An electron in a disc with a harmonic potential and a Robin wall: Temple and Lehmann bounds

In effective atomic units, H = −½∇² + ½r² acts in the 2D continuum region r < 2, with ∂ψ/∂r = 0.25ψ at r = 2. States go as e^(imφ). Enclose E, the lowest level with m = −1. Levels are counted within that sector.

Bounds, including intermediate ones, are rounded outwards (lower ones down, upper ones up). Gaps and percentages come from the printed numbers.

If E < ρ ≤ E₂, the second level, then (H − E)(H − ρ) ≥ 0. That gives Temple's E ≥ ⟨H⟩ − variance/(ρ − ⟨H⟩) whenever ⟨H⟩ < ρ. Since ½r² ≥ 0, and the second level without it is at least 3.423, E₂ ≥ 3.423. Rounding down, take ρ = 3.4.

Put r = 2x and write the radial function as r f(x). On 0 < x < 1,
  Hf = [−x f″ − 3f′ + 16x³ f]/(8x).
The measure is x³ dx, and f needs f′(1) = −½f(1). The first three basis functions are
  f₁ = 5 − x²,  Hf₁ = 1 + 10x² − 2x⁴
  f₂ = 9x² − 5x⁴,  Hf₂ = −9 + 15x² + 18x⁴ − 10x⁶
  f₃ = 13x⁴ − 9x⁶,  Hf₃ = −39x² + 54x⁴ + 26x⁶ − 18x⁸
i, j | ⟨fᵢ, fⱼ⟩ | ⟨fᵢ, Hfⱼ⟩ | ⟨Hfᵢ, Hfⱼ⟩
1, 1 | 113/24 | 427/60 | 143/12
1, 2 | 15/4 | 739/120 | 529/42
2, 2 | 77/24 | 439/70 | 975/56
1, 3 | 123/40 | 4489/840 | 5353/420
2, 3 | 577/210 | 839/140 | 5767/280
3, 3 | 817/336 | 218/35 | 1609/56

Alone, f₁ has ⟨H⟩ = 854/565 ≈ 1.5115 and variance 0.2463. Subtracting 0.2463/1.889 ≈ 0.1304 gives E ≥ 1.381.
The 2×2 secular equation 4207ε² − 24890ε + 27041 = 0 has roots 1.4340 and 4.4824 (rounded up), so E ≤ 1.4340. Lehmann's vector, which maximizes the Temple bound, is near
  f = 5f₁ − 2f₂ = 25 − 23x² + 10x⁴,
  Hf = 23 + 20x² − 46x⁴ + 20x⁶,
with ⟨H⟩ = 67062/46655 ≈ 1.437402 and variance 0.016181. Subtracting 0.016181/1.9626 ≈ 0.008245 gives E ≥ 1.42915.
The 3×3 secular equation 38829ε³ − 667814ε² + 2755711ε − 2691088 = 0 has roots 1.4323, 4.1741 and 11.593 (rounded up), so E ≤ 1.4323. Lehmann's vector is near
  f = 21f₁ − 12f₂ + 2f₃ = 105 − 129x² + 86x⁴ − 18x⁶,
  Hf = 129 − 48x² − 150x⁴ + 172x⁶ − 36x⁸,
with ⟨H⟩ = 944070/658993 ≈ 1.432595 and variance 0.001542. Subtracting 0.001542/1.967 ≈ 0.000784 gives E ≥ 1.431811.

More polynomials close the gap, which is given relative to Δ = E₂ − E ≈ 2.72:
functions | Ritz upper | Temple with Ritz's vector | Lehmann lower | gap/Δ | seconds
1 | 1.52 | 1.38 | 1.38 | 0.051 | 0.001
2 | 1.4340 | 1.4255 | 1.4291 | 0.0018 | 0.002
3 | 1.43230 | 1.43158 | 1.43183 | 1.7e-4 | 0.002
4 | 1.4322423 | 1.4322295 | 1.4322338 | 3.1e-6 | 0.005
6 | 1.4322416433 | 1.4322416413 | 1.4322416421 | 4.4e-10 | 0.008

The lower bound that each floor gives, with three functions (the last is min Hψ/ψ for a polynomial with one node):
floor | ρ | Lehmann
potential's minimum | 3.423 | 1.431840
local energy | 4.15 | 1.432219
At ρ = 3.4, raising the lower bound from 1.43183 to 1.4322416421 closes 88% of the 3-function gap.

Local-energy bounds on the same level with ∂ψ/∂r = −σψ at r = 2:
σ | lower | upper
0 | 1.5684 | 1.5685
0.5 | 1.7689 | 1.7690
5 | 2.2627 | 2.2628
∞ (ψ = 0) | 2.4717 | 2.4718